Pairing of 14 active neutrons in the orbits above ¹³²Sn: quasi-spin bounds

Above a frozen core, the model keeps six levels (f7/2, p3/2, p1/2, h9/2, f5/2, i13/2) at ε = 0, 0.9, 1.4, 1.6, 2, 2.7 MeV, with room for Ω = 4, 2, 1, 5, 3, 7 time-reversed pairs. All 14 neutrons are paired (seniority 0). With p_j pairs in level j, and S₊ = Σ S_j₊ creating a pair in any state,
H = 1.8 p₂ + 2.8 p₃ + 3.2 p₄ + 4 p₅ + 5.4 p₆ − G S₊S₋, G = 0.6 MeV.
Bound the lowest energy E in this sector.

Bounds are rounded outwards (lower ones down, upper ones up), and the terms that go into them to the safe side. Gaps come from the printed numbers, unless stated otherwise.

The levels are quasi-spins 2, 1, 1/2, 5/2, 3/2, 7/2, with S_j₊S_j₋ = p_j(Ω_j − p_j + 1). The Fermi sea p = (4, 2, 1, 0, 0, 0) gives E ≤ 6.4 − 0.6·(4·1 + 2·1 + 1·1) = 2.2. The total quasi-spin is ≤ 11, so its Casimir gives S₊S₋ ≤ 7·16 = 112 and E ≥ 6.4 − 0.6·112 = −60.8. The state φ that attains 112 fills each level to 7/22, and has energy (7/22)·72.2 − 67.2 ≤ −44.2.

Cauchy–Schwarz. With weights w = 0.2, 0.12, 0.07, 0.2, 0.15, 0.26 of sum 1, S₊S₋ ≤ Σ S_j₊S_j₋/w_j, so H ≥ Σ f_j(p_j) with convex f_j:
f₁ = −(0.6/0.2) p(5 − p), increments −12.0, −6.0, 0, 6.0
f₂ = 1.8 p − (0.6/0.12) p(3 − p), increments −8.2, 1.8
f₃ = 2.8 p − (0.6/0.07) p(2 − p), increments −5.8
f₄ = 3.2 p − (0.6/0.2) p(6 − p), increments −11.8, −5.8, 0.2, 6.2, 12.2
f₅ = 4 p − (0.6/0.15) p(4 − p), increments −8.0, 0, 8.0
f₆ = 5.4 p − (0.6/0.26) p(8 − p), increments −10.8, −6.1, −1.5, 3.1, 7.7, 12.3, 16.9
The 7 smallest increments end at −6.0 (next: −5.8) and give p = (2, 1, 0, 1, 1, 2), so E ≥ −18 − 8.2 + 0 − 11.8 − 8 − 16.9 ≥ −62.9.

Schur complement. The state φ draws 7 of 22 places without replacement, so its energy variance is (7·15/21)·[317.64/22 − (72.2/22)²] ≤ 18.34. Orthogonal to φ the quasi-spin is ≤ 10, so S₊S₋ ≤ 6·15 and H ≥ 6.4 − 0.6·90 = −47.6. With φ's energy rounded down, the lower root of (−44.23 − E)(−47.6 − E) = 18.34 gives E ≥ −50.52.

Two-level pieces. Write H as a sum of five pieces, each with one step of the spectrum and a share of G, so that E is at least the sum of their minima. With q pairs above level k, a piece is tridiagonal in q, for two quasi-spins that Perron–Frobenius makes maximal.
k | piece | quasi-spins | q | lowest ≥
1 | 1.8 q − 0.186 S₊S₋ | 2, 9 | 3 to 7 | −11.169
2 | 1 q − 0.12 S₊S₋ | 3, 8 | 1 to 7 | −8.749
3 | 0.4 q − 0.048 S₊S₋ | 7/2, 15/2 | 0 to 7 | −3.640
4 | 0.8 q − 0.096 S₊S₋ | 6, 5 | 0 to 7 | −8.575
5 | 1.4 q − 0.15 S₊S₋ | 15/2, 7/2 | 0 to 7 | −14.281
Piece 1 has diagonal (−4.272, −5.076, −5.136, −4.452, −3.024) and off-diagonal −0.186·(√240, √420, √468, √336). Shifted by 11.169, its pivots are 6.90, 4.89, 3.06, 1.43, 0.0027 > 0.
Piece 2 has diagonal (−1.64, −2.8, −3.48, −3.68, −3.4, −2.64, −1.4) and off-diagonal −0.12·(√180, √420, √624, √720, √660, √420). Shifted by 8.749, its pivots are 7.11, 5.58, 4.19, 2.92, 1.80, 0.833, 0.085 > 0.
Piece 3 has diagonal (−0.336, −0.896, −1.264, −1.44, −1.424, −1.216, −0.816, −0.224) and off-diagonal −0.048·(√105, √336, √585, √768, √825, √720, 21). Shifted by 3.640, its pivots are 3.30, 2.67, 2.09, 1.55, 1.08, 0.660, 0.309, 0.13 > 0.
Summing all five, E ≥ −46.42.

Barta. No off-diagonal element of H is positive, so E is at least the least local energy Hψ/ψ of any ψ > 0. With the amplitude Π x_j^p_j on each placement of the 7 pairs, Hψ/ψ = Σ 2ε_j p_j − G[7 + (Σ p_j/x_j)(Σ (Ω_j − p_j) x_j)]. For x = 1, 0.8678, 0.7968, 0.7701, 0.7265, 0.6615, the five lowest of the 360 fillings p and the highest are
(0, 0, 0, 0, 0, 7): 37.8 − 0.6·(7 + 10.583·12.5624) ≥ −46.17
(4, 0, 0, 3, 0, 0): 9.6 − 0.6·(7 + 7.896·10.8826) ≥ −46.16
(0, 0, 0, 5, 2, 0): 24 − 0.6·(7 + 9.246·11.8894) ≥ −46.16
(0, 0, 0, 4, 3, 0): 24.8 − 0.6·(7 + 9.324·11.933) ≥ −46.16
(4, 2, 0, 1, 0, 0): 6.8 − 0.6·(7 + 7.604·10.6872) ≥ −46.16
(2, 2, 0, 0, 0, 3): 19.8 − 0.6·(7 + 8.84·11.4728) ≥ −45.26
So E ≥ −46.17.

The projected BCS state (S₁₊ + 0.86 S₂₊ + 0.8 S₃₊ + 0.78 S₄₊ + 0.73 S₅₊ + 0.66 S₆₊)⁷|0⟩/7! has a squared norm of about 5937, the t⁷ coefficient of (1 + t)⁴ (1 + 0.7396 t)² (1 + 0.64 t) (1 + 0.6084 t)⁵ (1 + 0.5329 t)³ (1 + 0.4356 t)⁷. It has ⟨p⟩ ≈ 1.76, 0.727, 0.329, 1.59, 0.865, 1.73 and, from unrounded values, Σ 2ε_j⟨p_j⟩ ≤ 20.1174 and ⟨S₊S₋⟩ ≥ 109.6116, so E ≤ 20.1174 − 0.6·109.6116 ≤ −45.649. Barta's least and greatest local energies Hψ/ψ for a converged ψ > 0 (360 components, 30 ms) give −45.651 ≤ E ≤ −45.650, with ⟨p⟩ ≈ 1.76, 0.734, 0.330, 1.58, 0.866, 1.73. That upper bound is a gain of 47.85 MeV on the sea, of which this projected state misses 0.0021%.

The column G = 0.6 gives the gap from each lower bound above to −45.650, as a share of that gain. The other two use their own gains, and retuned, unrounded bounds.
method | G = 0.15 | G = 0.6 | G = 2.4 | time
Casimir | 226% | 32% | 6.9% | <1 ms
Cauchy–Schwarz | 81% | 36% | 30% | 70 ms
Schur | 184% | 10% | 0.063% | 2 ms
two-level pieces | 44% | 1.6% | 0.080% | 0.1 s
Barta | 27% | 1.1% | 0.052% | 60 ms